Building a superpotential for a charge with two screening lengths in two dimensions, one function at a time

In the continuum in two dimensions, H = −½∇² + V(r) in atomic units, with V(r) = −(4e^(−r) + 2e^(−10r))/r. Bound the lowest level E with m = 0 by factorizing H. Errors are relative to the binding energy.

Bounds are rounded outwards (lower ones down, upper ones up). Errors come from the printed numbers, unless stated otherwise.

For m = 0 and any φ(r), let A = d/dr − 1/(2r) + φ. On reduced radial functions H = ½A†A + L, where L = V + ½(φ′ + φ/r − φ²), so E ≥ inf L (Barta), as A†A ≥ 0. If the solution of Au = 0 has a finite norm and energy, it gives the upper bound ⟨L⟩. Maximizing inf L is a convex problem. Of 27 candidate terms, each step adds the one that does best and can be rounded and proved in interval arithmetic, with near ties going to the shorter formula. A few of the others, picked by rank, are compared with it, using unrounded and uncertified optima. The tables give each step's bounds, L at a few radii, and the time to round and prove the lower bound. Errors are measured from the middle of the node count's interval.

1. Alone, a constant leaves an error of 33%. Using 1/(0.2 + r) instead would make it 1.3 times as large, and using e^(−5r) instead would make it 1.5 times as large. With φ = 12, L = 6/r − 72 − 4e^(−r)/r − 2e^(−10r)/r ≥ −72, tightest at r = ∞. Here u = √r exp(−12r).
2. Adding 1/(0.2 + r) removes 98% of the error. That gain would be 98% as large with e^(−5r), under 1% with r/(0.04 + r²) and under 1% with 1/r. With φ = 10.44 + 0.33/(0.2 + r), L = 5.22/r − 54.4968 + 0.165/(r(0.2 + r)) − 3.4452/(0.2 + r) − 0.21945/(0.2 + r)² − 4e^(−r)/r − 2e^(−10r)/r ≥ −54.57, tightest at r ≈ 0.041. Here u = √r (0.2 + r)^(−0.33) exp(−10.44r).
3. Adding 1/(0.1 + r) removes 94% of the error. That gain would be 99.9% as large with e^(−20r), 89% with r/√(0.01 + r²) and under 1% with 1/√r. With φ = 10.407 + 0.403/(0.2 + r) − 0.0422/(0.1 + r), L = 5.2035/r − 54.1528245 − 0.0211/(r(0.1 + r)) + 0.4391754/(0.1 + r) + 0.2015/(r(0.2 + r)) − 4.194021/(0.2 + r) + 0.02020958/(0.1 + r)² + 0.0170066/((0.1 + r)(0.2 + r)) − 0.2827045/(0.2 + r)² − 4e^(−r)/r − 2e^(−10r)/r ≥ −54.157, tightest at r ≈ 0.058.
4. Adding 1/(0.05 + r) removes 88% of the error. That gain would be 99.7% as large with e^(−50r). With φ = 10.4 + 0.421/(0.2 + r) − 0.05752/(0.1 + r) + 0.003526/(0.05 + r), φ′ = −0.421/(0.2 + r)² + 5.752/(1 + 10r)² − 1.4104/(1 + 20r)² and L ≥ −54.1323, tightest at r ≈ 0.0083, 0.044 and 0.15.

A validated node count gives −54.1289514 < E < −54.1289513.
step | lower | error | upper | error | L(0.004) | L(0.029) | L(0.073) | L(0.15) | L(0.3) | time
1 | −72 | 33% | −54.042 | 0.16% | −48.4 | −50.7 | −53.9 | −57.9 | −62.2 | 10 ms
2 | −54.57 | 0.81% | −54.12854 | 0.00076% | −45.86 | −54.47 | −54.41 | −54.12 | −53.97 | 70 ms
3 | −54.157 | 0.052% | −54.1289470 | 8.0×10⁻⁶% | −53.925 | −54.124 | −54.154 | −54.131 | −54.059 | 0.1 s
4 | −54.1323 | 0.0062% | −54.1289486 | 5.1×10⁻⁶% | −54.1250 | −54.1313 | −54.1307 | −54.1322 | −54.0692 | 0.2 s

Refitting without one term multiplies the final unrounded error by 980 (a constant), 220 (1/(0.2 + r)), 34 (1/(0.1 + r)) and 8.5 (1/(0.05 + r)).